A four-state model of the occupation of 2b₁ in H₂BCN, bounded by hand

H₂BCN is planar (yz), with B–C–N in that order along the twofold axis z. It has B–H = 1.20 Å, B–C = 1.53 Å, C–N = 1.16 Å and ∠HBC = 119°. Take the Coulomb Hamiltonian Ĥ of 8 electrons (12 more are frozen) in 8 orbitals: 1b₂² 7a₁² 1b₁² 2b₂² of Hartree–Fock (RHF) in cc-pVDZ, and the lowest 4 of the 7 virtual combinations closest to the STO-3G space. A is the occupation of 2b₁, the number of electrons in that orbital.

Keep only the RHF determinant Φ and the normalized parts 1b₁ 2b₂ → 3b₂ 3b₁ of ĤΦ, 1b₁ 2b₂ → 2b₁ 3b₂ of ĤΦ and 2b₂² → 3b₂² of ĤΦ. In that order, rounding defines a finite model. With rows separated by semicolons, the energy above Φ's, in 0.01 Eh, is
H = [0, 16, 12, 11; 16, 117, 3, 15; 12, 3, 91, 11; 11, 15, 11, 90],
and A = 0.01B, with
B = [0, 0, 0, 0; 0, 0, 0, 0; 0, 0, 100, 0; 0, 0, 0, 0].
Enclose ⟨B⟩ in the lowest eigenvector ψ of H, whose eigenvalue is E₀. Bounds are rounded outwards.

The bounds on s² and 2sΔ, and the second proof's energy U, are rounded up before they are used. Widths and the percentage come from the printed numbers.

Without its first row and column, H has Gershgorin discs that start at 117 − 3 − 15 = 99, 91 − 3 − 11 = 77 and 90 − 15 − 11 = 64. By interlacing, its second eigenvalue is at least β = 64. The discs of B give 0 ≤ B ≤ 100. A trial vector with mean energy U and variance σ² is within an angle of ψ whose sine s obeys s² ≤ σ²/(σ² + (β − U)²). If B has mean b and variance Δ² in it, splitting ψ along and across it gives b − 2sΔ − s²(b − 0) ≤ ⟨B⟩ ≤ b + 2sΔ + s²(100 − b).

Φ itself has U = b = 0, σ² = 16² + 12² + 11² = 521 and Δ² = 0. So s² ≤ 521/(521 + 64²) ≈ 0.113, 2sΔ ≤ 0, and ⟨B⟩ lies in [0, 12].

First-order perturbation theory gives (1, −16/117, −12/91, −11/90), and 20 times that rounds to v = (20, −3, −3, −2). Then v·v = 422, Hv = (−106, −70, −64, −38) and Bv = (0, 0, −300, 0), so U = −1642/422 ≈ −3.8910, σ² = 21676/422 − U² ≈ 36.225, b = 900/422 ≈ 2.133 and Δ² = 90000/422 − b² ≈ 208.7. So s² ≤ 36.225/(36.225 + 67.891²) ≈ 0.00780, 2sΔ ≤ 2.56, and ⟨B⟩ lies in [−0.5, 5.5].

Correcting each entry but the first by its residual over H_ii − U gives (20, −3 + 81.7/120.9, −3 + 75.7/94.9, −2 + 45.8/93.9), and 5 times that rounds to v = (100, −12, −11, −8). Then v·v = 10329, Hv = (−412, 43, 75, 79) and Bv = (0, 0, −1100, 0), so U = −43173/10329 ≈ −4.179785, σ² = 183459/10329 − U² ≈ 0.29094, b = 12100/10329 ≈ 1.171 and Δ² = 1210000/10329 − b² ≈ 115.8. So s² ≤ 0.29094/(0.29094 + 68.18²) ≈ 6.26×10⁻⁵, 2sΔ ≤ 0.171, and ⟨B⟩ lies in [1.00, 1.35].

A second proof needs no gap. If H + λB − L is positive, its mean in ψ gives λ⟨B⟩ ≥ L − E₀ ≥ L − U, with U = −4.1797 from the last v. Each L is just under the lowest eigenvalue of H + λB, found numerically, at the best of 12 round λ of each sign. For λ = 0.05 and L = −4.1245 that matrix is [4.1245, 16, 12, 11; 16, 121.1245, 3, 15; 12, 3, 100.1245, 11; 11, 15, 11, 94.1245]. Eliminating from the last row up, exactly but shown rounded, leaves [2.83897, 14.247, 10.71447; 14.247, 118.73405, 1.247; 10.71447, 1.247, 98.83897], then [1.67749, 14.11182; 14.11182, 118.71832], and finally 1.67749 − 14.11182²/118.71832 ≈ 4×10⁻⁵. All pivots are positive, so ⟨B⟩ ≥ (−4.1245 + 4.1797)/0.05 = 1.104.

For λ = −0.05 and L = −4.2474 that matrix is [4.2474, 16, 12, 11; 16, 121.2474, 3, 15; 12, 3, 90.2474, 11; 11, 15, 11, 94.2474]. Eliminating from the last row up, exactly but shown rounded, leaves [2.96354, 14.24929, 10.71614; 14.24929, 118.86007, 1.24929; 10.71614, 1.24929, 88.96354], then [1.67273, 14.0988; 14.0988, 118.84252], and finally 1.67273 − 14.0988²/118.84252 ≈ 0.0001. All pivots are positive, so ⟨B⟩ ≤ (−4.2474 + 4.1797)/(−0.05) = 1.354.

The second proof's interval is 1.4 times narrower than the first proof's best. Together they put ⟨B⟩ in [1.104, 1.35], and this model's ⟨A⟩ in [0.01104, 0.0135]. Diagonalization (uncertified) gives E₀ = −4.1827, a second eigenvalue of 77.2 against β = 64, and ⟨B⟩ = 1.225, of whose size the width is 20%. With all ¹A₁ states of these orbitals, ⟨A⟩ would be 0.030; the bounds cover neither the truncation nor the rounding.